The saturation field of the Hubbard model of polydendralene

An infinite chain of C2H2 units is modelled by one π orbital on each of the sites A, B (carbon). Each cell's bonds, with the far end's cell offset in brackets, are of two types:
  α: A–B, with t = 2.6
  β: A–A(1), with t = 2.2
Coordination numbers are 3 for A, and 1 for B.

  H = −Σ_bonds t T_ij + Σ_sites (U/2) q_i²,

with T_ij = Σ_σ (c†_iσ c_jσ + h.c.) and q_i = n_i − 1. Here U = 4. Energies are in eV. There is n = 1 electron per site. A field adds −ω times the total Sᶻ. What is the least ω = ω_c at which the state with all spins up is a ground state?

Bounds are rounded outwards (lower ones down, upper ones up), and Lanczos's values of Δ up. Percentages come from the printed bounds.

A lower bound on ω_c. The polarized state cannot hop, and is an eigenstate of H with energy 0 per site. If one flipped spin changes H by Δ, a dilute gas of them wins for ω < −Δ. Apply 3 S⁻_A − S⁻_B, summed over the cells R with phase exp(ikR) at k = π. Lanczos's recursion from this state has the diagonal elements 0, 4, ≈3.9987, ≈3.9821, ≈3.9302 and squared couplings 56.48, ≈35.128, ≈33.227, ≈25.557. Numbers marked ≈ are rounded from exact fractions, which the later steps use. Two vectors give Δ = 2 − √(4 + 56.48) ≤ −5.7768, and further ones −7.1083, −7.5436 and −7.6710.
A larger basis has every configuration, up to translation, that H reaches in a few steps from a flip within one site. With 92 of them, the lowest Δ is about −4.065 at k = 0, −4.281 at π/6, −4.969 at π/3, −5.970 at π/2, −6.919 at 2π/3, −7.569 at 5π/6 and −7.798 at π. At k = π the proved bounds are:
steps | configurations | ω_c is at least
1 | 6 | 5.7777
2 | 12 | 7.1388
3 | 20 | 7.5738
4 | 28 | 7.7111
6 | 44 | 7.7822
9 | 68 | 7.7963
12 | 92 | 7.7975
The flip can also fall apart. A hole at k = π changes H by at most −3.6058, and a distant down electron at k = 0 by at most −3.6058, so ω_c ≥ 7.2116, which is no better.

An upper bound. Spread the terms of one cell of H − ωSᶻ over equivalent places in a cluster operator h, or in several (I, II, …). The whole is then a positive sum of symmetric copies of these, so if all spins up is lowest in each, it is an exact ground state. The table has the least ω for which this was proved, with each type of term's total shared equally and with the shares optimized. In equal sharing, each of several clusters counts once for every symmetric copy that it has per cell. Sites are named by position, so B1 is site B of cell 1.
row | sites | bonds | equal weights | optimized | excess over 7.7975 | seconds
(a) | A0 B0; A0 A1 | 1α; 1β | 11.351 | 9.170 | 18% | 0.1
(b) | A0 B0 A1 | 1α 1β | 9.293 | 8.993 | 15% | 0.1
(c) | A0 B0 A1 B1 | 2α 1β | 8.895 | 8.895 | 14% | 0.1
(d) | A0 A1 B1 A2 | 1α 2β | 10.637 | 8.528 | 9.4% | 0.2
(e) | A0 B0 A1 B1 A2 | 2α 2β | 9.470 | 8.468 | 8.6% | 0.5
(f) | A0 B0 A1 B1 A2 B2 | 3α 2β | 9.014 | 8.423 | 8.0% | 1
(g) | A0 A1 B1 A2 B2 A3 | 2α 3β | 10.086 | 8.250 | 5.8% | 1
(h) | A0 B0 A1 B1 A2 B2 A3 | 3α 3β | 9.353 | 8.219 | 5.4% | 4

Row (a), with sites numbered from 1 as listed, has bonds α 12 in I and β 12 in II. At ω = 9.18, take
  h on I = −2.6 T_12 − 0.075 q_1² + 2 q_2² − 2.207 Sᶻ_1 − 9.18 Sᶻ_2.
  h on II = −2.2 T_12 + 2.075(q_1² + q_2²)/2 − 6.973(Sᶻ_1 + Sᶻ_2)/2.
All spins up has −5.6935 and −3.4865. With Sᶻ lower by ½, 1, 3/2, … the lowest levels exceed that by about 0.002, 0.005, 6.81, 11.39 on I; 0.58, 0.003, 4.07, 6.97 on II. So ω_c ≤ 9.18. The table's 9.170 has a separate certificate, not shown, with less rounded coefficients.

Row (b) has bonds α 12, β 13. At ω = 9, take
  h = −2.6 T_12 − 2.2 T_13 + 1.986 q_1² + 0.014 q_3² + 2 q_2² − 5.404 Sᶻ_1 − 3.596 Sᶻ_3 − 9 Sᶻ_2.
All spins up has −9. The levels exceed that by about 0.33, 0.004, 3.35, 6.16, 13.03, 18.00. So ω_c ≤ 9. The table's 8.993 has a separate certificate.

Row (f) has bonds α 12 34 56, β 13 35. At ω = 8.43, take
  h = −0.683(T_12 + T_56)/2 − 1.917 T_34 − 2.2(T_13 + T_35)/2 + 0.676(q_1² + q_5²)/2 + 1.324 q_3² + 0.271(q_2² + q_6²)/2 + 1.729 q_4² − 3.783(Sᶻ_1 + Sᶻ_5)/2 − 4.647 Sᶻ_3 − 2.261(Sᶻ_2 + Sᶻ_6)/2 − 6.169 Sᶻ_4.
All spins up has −8.43. The levels exceed that by about 0.17, 0.002, 0.50, 0.87, 1.54, 2.07, 3.25, 4.21, 6.64, 8.30, 13.33, 16.86. So ω_c ≤ 8.43. The table's 8.423 has a separate certificate.

Row (g) has bonds α 23 45, β 12 24 46. At ω = 8.25, take
  h = −2.6(T_23 + T_45)/2 − 1.026(T_12 + T_46)/2 − 1.174 T_24 + 0.142(q_1² + q_6²)/2 + 1.858(q_2² + q_4²)/2 + 2(q_3² + q_5²)/2 − 1.47(Sᶻ_1 + Sᶻ_6)/2 − 6.78(Sᶻ_2 + Sᶻ_4)/2 − 8.25(Sᶻ_3 + Sᶻ_5)/2.
All spins up has −8.25. The levels exceed that by about 0.10, 0.0002, 0.30, 0.53, 1.29, 1.89, 3.60, 4.71, 7.70, 9.93, 13.56, 16.50. So ω_c ≤ 8.25.

Row (h) is best, and equal weights reach only 8.895. Result: 7.7975 ≤ ω_c ≤ 8.219 eV. So no larger complex can lie more than 0.4215 per flip below the best of the trial states. The upper bound comes from row (h), by a separate certificate that is not shown.